Bounds on ground-state correlations in the infinite-U Hubbard model on a chain with four-rings and four sites per cell at n = 1/4

Spin-½ electrons move on an infinite one-dimensional lattice with sites A, B, C and D in each cell, and the operators c are projected so that no site is doubly occupied. Each cell's bonds, with the far end's cell offset in brackets, are of three types:
  α: A–B, A–C, B–D, C–D
  β: A–A(1), D–D(1)
  γ: B–C(1)
Coordination numbers are 4 for A and D, and 3 for B and C.

  H = −Σ_bonds t T_ij,

with T_ij = Σ_σ (c†_iσ c_jσ + h.c.) and n_i = n_i↑ + n_i↓. Here t = 1. There are n = 1/4 electrons per site, or 1 per cell, and e is the ground-state energy per site. What can be proved about ⟨S(B0)·S(C1)⟩ and ⟨T(A0,B0)⟩, with S_i the spin at i, and about other local means, in any ground state averaged over the translations and point symmetries of H? Sites are named by position, so B1 is site B of cell 1.

Bounds and proved ranges are rounded outwards (lower ends down, upper ends up), and a tiny safety margin can shift even round values. Percentages and ratios come from the printed numbers.

Averaging also over spin rotations changes none of the means bounded here. The state's expectation values (moments) have the given density, and obey four more kinds of constraint. Minimizing and maximizing a mean over all symmetric moments that do so is a semidefinite program, whose dual certifies the range.

Positivity: ⟨O†O⟩ ≥ 0 for every O on one bond, and for all linear combinations of the following. Operators are taken from windows: those of radius 0 to 5, counted in bonds, around the sites A0 A1 hold 2, 8, 16, 24, 32 and 40 sites. The largest supplies c_i. That of radius 1 supplies S_i; n_i; c†_i c_j; c_i c_j; ñ_i c_j; S_i c_j; S_i S_j. Here a pair i, j is a bond; ñ_i = n_i − 2/3. Adjoints and all spin components are included. These involve 698 moments and give e ≥ −0.7189.

Energy: a ground state lies below every trial state. Uncorrelated sites, filled at random, have energy 0. A Fermi sea with one fixed spin direction on each site (a net spin of 0.12 per site) gives e ≤ −0.6079. Matrix-product states of bond dimension 16, 40 and 100 give e ≤ −0.6649, −0.6721 and −0.6733. So the moments' energy is held below −0.6733.

Stationarity: ⟨[H, O]⟩ = 0 for every number-conserving O. A search among O of low degree gave 13 independent equations with no new moments, raising the bound to −0.7186. An example follows. We write S_ij = ½ c†_i σ c_j + h.c. (σ being the Pauli matrices).
O = Σ_σ c†_iσ c_jσ − h.c., with i = B1, j = A1, gives after merging equivalent terms
  −2⟨n(A1)⟩ + 2⟨n(B1)⟩ − ⟨T(A1,D1)⟩ + ⟨T(B1,C1)⟩ + ⟨T(A0,B1)⟩ − 0.5⟨n(A1) T(B1,C1)⟩ + 2⟨S(A1)·S(B1,C1)⟩ + 0.5⟨n(B1) T(A1,D1)⟩ − 2⟨S(B1)·S(A1,D1)⟩ − 0.5⟨n(A1) T(B1,A2)⟩ + 2⟨S(A1)·S(B1,A2)⟩ + 0.5⟨n(B1) T(A1,C2)⟩ − 2⟨S(B1)·S(A1,C2)⟩ − 0.5⟨n(A1) T(A0,B1)⟩ + 2⟨S(A1)·S(A0,B1)⟩ = 0.
Without stationarity, the moments found at the lowest and highest ⟨S(B0)·S(C1)⟩ make it 0.33 and 0.27.

Stability: the state is a ground state of H − μN for some chemical potential μ, so ⟨O†[H − μN, O]⟩ ≥ 0. This is imposed for linear combinations of one-site operators from the window of radius 1. Since μ is unknown, they have to conserve N. For Hermitian O it is the sum rule ⟨[O, [H, O]]⟩ ≥ 0:
  O = n(B0) gives 2⟨T(A0,B0)⟩ + ⟨T(B0,C1)⟩ ≥ 0.

The table has the proved ranges as constraints are added, and then as some are weakened again.
constraints | ⟨S(B0)·S(C1)⟩ | ⟨T(A0,B0)⟩ | seconds
single bonds and energy | −0.234 to 0.078 | 0.181 to 0.501 | <0.1
positivity and energy | −0.074 to 0.027 | 0.316 to 0.498 | 2
+ stationarity | −0.066 to 0.021 | 0.319 to 0.492 | 2
+ stability | −0.066 to 0.021 | 0.319 to 0.492 | 2
all four, with the mean-field ceiling −0.6079 | −0.114 to 0.036 | 0.237 to 0.499 | 2
no energy ceiling | −0.321 to 0.106 | −0.001 to 0.501 | 2
no energy ceiling and no stability | −0.321 to 0.106 | −0.501 to 0.501 | 1
For ⟨S(B0)·S(C1)⟩, stationarity narrows the range by 14%. With no ceiling it is 4.9 times as wide. For ⟨T(A0,B0)⟩, stationarity narrows the range by 4.9%. With no ceiling it is 2.9 times as wide, and there stability cuts 50% of the range.

With all constraints, the proved ranges are these, beside uncertified values.
mean | bonds apart | proved range | best trial state | mean field
⟨n(A0)⟩ | 0 | 0.215 to 0.349 | 0.271 | 0.299
⟨n(B0)⟩ | 0 | 0.151 to 0.285 | 0.229 | 0.201
⟨T(A0,B0)⟩ | 1 | 0.319 to 0.492 | 0.416 | 0.335
⟨T(A0,A1)⟩ | 1 | 0.186 to 0.557 | 0.332 | 0.384
⟨T(B0,C1)⟩ | 1 | 0.163 to 0.550 | 0.365 | 0.325
⟨T(B0,C0)⟩ | 2 | 0.131 to 0.474 | 0.336 | 0.265
⟨T(A0,B1)⟩ | 2 | 0.028 to 0.295 | 0.185 | 0.028
⟨T(A0,A2)⟩ | 2 | −0.168 to 0.361 | 0.046 | 0.130
⟨S(B0)·S(C1)⟩ | 1 | −0.066 to 0.021 | −0.011 | 0.004
⟨S(A0)·S(B0)⟩ | 1 | −0.039 to 0.014 | −0.018 | 0.008
⟨S(A0)·S(A1)⟩ | 1 | −0.063 to 0.028 | −0.005 | 0.013
⟨S(B0)·S(C0)⟩ | 2 | −0.103 to 0.096 | −0.021 | 0.006
⟨n(A0) n(B0)⟩ | 1 | 0.000 to 0.064 | 0.029 | 0.032
⟨n(B0) n(C1)⟩ | 1 | 0.000 to 0.101 | 0.026 | 0.014
⟨n(A0) n(A1)⟩ | 1 | 0.004 to 0.117 | 0.049 | 0.052
⟨n(B0) n(C0)⟩ | 2 | 0.000 to 0.141 | 0.039 | 0.023

The sign of the spin correlation is left open for ⟨S(B0)·S(C1)⟩, ⟨S(A0)·S(B0)⟩, ⟨S(A0)·S(A1)⟩ and ⟨S(B0)·S(C0)⟩. The energy itself is known to 6.7% of the 0.6733 gained over the uncorrelated sites: −0.7186 ≤ e ≤ −0.6733.